Order of two Bloch levels at Γ in a simple cubic lattice with space group P4₁32

A particle in the infinite continuum has H = −∇² + V, with

V = −0.2 C₁ − 0.4 C₂ + 0.3 C₃
C₁ = sin(x + y) + sin(x − y) + cyclic
C₂ = cos x cos y cos z − sin x sin y sin z
C₃ = sin 2x cos y sin z + cyclic

Lengths are in units of a/2π and energies of (2πħ/a)²/2m, for a cube of side a. Reciprocal vectors G = (h, j, l) have integer entries, and |G|² = h² + j² + l².

At Bloch vector k = (0, 0, 0), sector A is odd under (x, y, z) → (−x + π, −y, z + π) and (z + π/2, −y + π/2, x + 3π/2). Sector B is even under (−z + 3π/2, −y + 3π/2, −x + 3π/2), and odd under (−x + π, −y, z + π). Bound their lowest levels, E_A and E_B, and Δ = E_B − E_A. “+ cyclic” adds the two images, under x → y → z → x, of all the terms before it in its sum.

Bounds are rounded outwards (lower ones down, upper ones up), and each term in a sum's upper bound is rounded up. Percentages, and bounds on Δ for this V, come from the printed numbers.

Term by term V ≥ −(0.2×6 + 0.4×2 + 0.3×3) = −2.9, and subdividing the cell proves V ≥ v = −0.64.

Sector A has symmetrized waves of kinetic energy 1, 2, 3, …, of which ten are needed.

function | kinetic energy t | mean square
f₁ = cos x + sin z | 1 | 1
f₂ = sin x sin y − cos y cos z | 2 | 1/2
f₃ = cos x sin y cos z + sin x cos y sin z | 3 | 1/4
f₄ = sin 2x cos y + sin y sin 2z | 5 | 1/2
f₅ = cos 2x sin z − cos x cos 2z | 5 | 1/2
f₆ = cos 2x cos y cos z + sin x sin y cos 2z | 6 | 1/4
f₇ = sin 2x sin y sin z − cos x cos y sin 2z | 6 | 1/4
f₈ = sin 2x sin 2y cos z + sin x sin 2y sin 2z | 9 | 1/4
f₉ = cos 2x sin y sin 2z − sin 2x cos y cos 2z | 9 | 1/4
f₁₀ = sin 3x cos y sin z − cos x sin y cos 3z | 11 | 1/4

C₁f₁ = f₁ + 2 f₃ + f₄ + f₅
C₂f₁ = −(1/2) f₂ + (1/2) f₆ − (1/2) f₇
C₃f₁ = (1/2) f₃ + (1/2) f₄ + (1/2) f₈ + (1/2) f₉ + (1/2) f₁₀
Vf₁ = −0.2 f₁ + 0.2 f₂ − 0.25 f₃ − 0.05 f₄ − 0.2 f₅ − 0.2 f₆ + 0.2 f₇ + 0.15 f₈ + 0.15 f₉ + 0.15 f₁₀

So f₁ has energy θ = 1 − 0.2 = 0.8, and squared couplings (after normalization) w₂ = 0.2²/2 = 0.02, w₃ = 0.25²/4 = 0.015625, w₄ = 0.05²/2 = 0.00125, w₅ = 0.2²/2 = 0.02, w₆ = 0.2²/4 = 0.01, w₇ = 0.2²/4 = 0.01, w₈ = 0.15²/4 = 0.005625, w₉ = 0.15²/4 = 0.005625 and w₁₀ = 0.15²/4 = 0.005625. W = V − v is nonnegative with mean 0.44 in f₁, so Cauchy–Schwarz gives W ≥ |Wf₁⟩⟨Wf₁|/⟨f₁, Wf₁⟩ (Aronszajn). This rank-one term lifts the lowest level of −∇² + v from 0.36 to at least E, for any E between that and the next level, 1.36, at which Σ w/(t + v − E) ≤ 0.44²/(E − 0.36) − 0.44. At E = 0.751 the left side is 0.02/0.609 + 0.015625/1.609 + 0.02125/3.609 + 0.02/4.609 + 0.01125/7.609 + 0.005625/9.609 ≤ 0.0329 + 0.0098 + 0.0059 + 0.0044 + 0.0015 + 0.0006 = 0.0551 and the right is at least 0.0551, so E_A ≥ 0.751. V averages −0.075 in f₂, so f₁ + u f₂ has energy (0.8 + 0.2 u + 0.9625 u²)/(1 + 0.5 u²), and u = −0.18 gives E_A ≤ 0.783.

Sector B starts at t = 1, 2, 2, …, of which ten are needed.

function | t | mean square
g₁ = cos x − sin z | 1 | 1
g₂ = sin x sin y + cos y cos z | 2 | 1/2
g₃ = cos x sin y cos z − sin x cos y sin z | 3 | 1/4
g₄ = sin 2x cos y − sin y sin 2z | 5 | 1/2
g₅ = cos 2x sin z + cos x cos 2z | 5 | 1/2
g₆ = cos 2x cos y cos z − sin x sin y cos 2z | 6 | 1/4
g₇ = sin 2x sin y sin z + cos x cos y sin 2z | 6 | 1/4
g₈ = sin 2x sin 2y cos z − sin x sin 2y sin 2z | 9 | 1/4
g₉ = cos 2x sin y sin 2z + sin 2x cos y cos 2z | 9 | 1/4
g₁₀ = sin 3x cos y sin z + cos x sin y cos 3z | 11 | 1/4

C₁g₁ = −g₁ + 2 g₃ + g₄ + g₅
C₂g₁ = (1/2) g₂ + (1/2) g₆ − (1/2) g₇
C₃g₁ = −(1/2) g₃ − (1/2) g₄ + (1/2) g₈ + (1/2) g₉ + (1/2) g₁₀
Vg₁ = 0.2 g₁ − 0.2 g₂ − 0.55 g₃ − 0.35 g₄ − 0.2 g₅ − 0.2 g₆ + 0.2 g₇ + 0.15 g₈ + 0.15 g₉ + 0.15 g₁₀

Here θ = 1 + 0.2 = 1.2, and w₂ = 0.2²/2 = 0.02, w₃ = 0.55²/4 = 0.075625, w₄ = 0.35²/2 = 0.06125, w₅ = 0.2²/2 = 0.02, w₆ = 0.2²/4 = 0.01, w₇ = 0.2²/4 = 0.01, w₈ = 0.15²/4 = 0.005625, w₉ = 0.15²/4 = 0.005625 and w₁₀ = 0.15²/4 = 0.005625. Now W has mean 0.84, and E = 1.06 lies between 0.36 and 1.36. The sum is 0.02/0.3 + 0.075625/1.3 + 0.08125/3.3 + 0.02/4.3 + 0.01125/7.3 + 0.005625/9.3 ≤ 0.067 + 0.059 + 0.025 + 0.005 + 0.002 + 0.001 = 0.159, against 0.84²/0.7 − 0.84 ≥ 0.168, so E_B ≥ 1.06. V averages 0 in g₃, so g₁ + u g₃ has energy (1.2 − 0.275 u + 0.75 u²)/(1 + 0.25 u²), and u = 0.3 gives E_B ≤ 1.16.

So far 0.277 ≤ Δ ≤ 0.409, which already puts A lower. Now let P project on a sector's n functions of least kinetic energy, listed above or not. Ritz's upper bound ignores the rest. Schur's lower bound keeps the couplings to them, but lowers V to −0.64 among them. Aronszajn's lowers W = V + 0.64 ≥ 0 to WP(PWP)⁻¹PW, and also bounds the second level, which Temple's inequality needs.

sector | n | Ritz (upper) | Schur | Aronszajn | Temple | (upper − best lower)/splitting | time
A | 1 | 0.800 | 0.745 | 0.751 | 0.650 | 14% | 4 ms
A | 3 | 0.776 | 0.764 | 0.764 | 0.727 | 3.5% | 4 ms
A | 9 | 0.7675 | 0.7654 | 0.7655 | 0.7536 | 0.58% | 4 ms
A | 20 | 0.765632 | 0.765611 | 0.765611 | 0.765395 | 0.0061% | 5 ms
A | 44 | 0.7656139 | 0.7656126 | 0.7656126 | 0.7655931 | 0.00038% | 9 ms
B | 1 | 1.20 | 1.04 | 1.06 | −0.14 | 41% | 2 ms
B | 3 | 1.176 | 1.084 | 1.094 | 0.841 | 24% | 2 ms
B | 8 | 1.1154 | 1.1105 | 1.1106 | 1.0768 | 1.4% | 2 ms
B | 20 | 1.11160 | 1.11115 | 1.11116 | 1.10485 | 0.13% | 3 ms
B | 44 | 1.1111856 | 1.1111827 | 1.1111827 | 1.1111041 | 0.00084% | 7 ms

Hence 0.3455688 ≤ Δ ≤ 0.3455730, and A is lower. Among all the levels at this k (uncertified), E_A is shared by bands 2 to 4 and E_B is shared by bands 5 to 7.

First-order perturbation theory gives Δ = 0.4. Second order gives 0.8 − 0.02/1 − 0.015625/2 − 0.02125/4 − 0.02/5 − 0.01125/8 − 0.005625/10 ≈ 0.7609 for A, which is provably too low, by about 1.4% of |Δ|. For B it gives 1.2 − 0.02/1 − 0.075625/2 − 0.08125/4 − 0.02/5 − 0.01125/8 − 0.005625/10 ≈ 1.1159, which is provably too high, by about 1.4% of |Δ|.

With λV in place of V, the two unrounded second-order sums predict Δ ≈ 0.4 λ − 0.045 λ².

λ | predicted | certified Δ
−1 | −0.445 | [−0.437, −0.436]
0.25 | 0.0972 | [0.0970, 0.0971]
0.5 | 0.189 | [0.187, 0.188]
1 | 0.355 | [0.345, 0.346]
2 | 0.620 | [0.549, 0.550]
4 | 0.880 | [0.643, 0.644]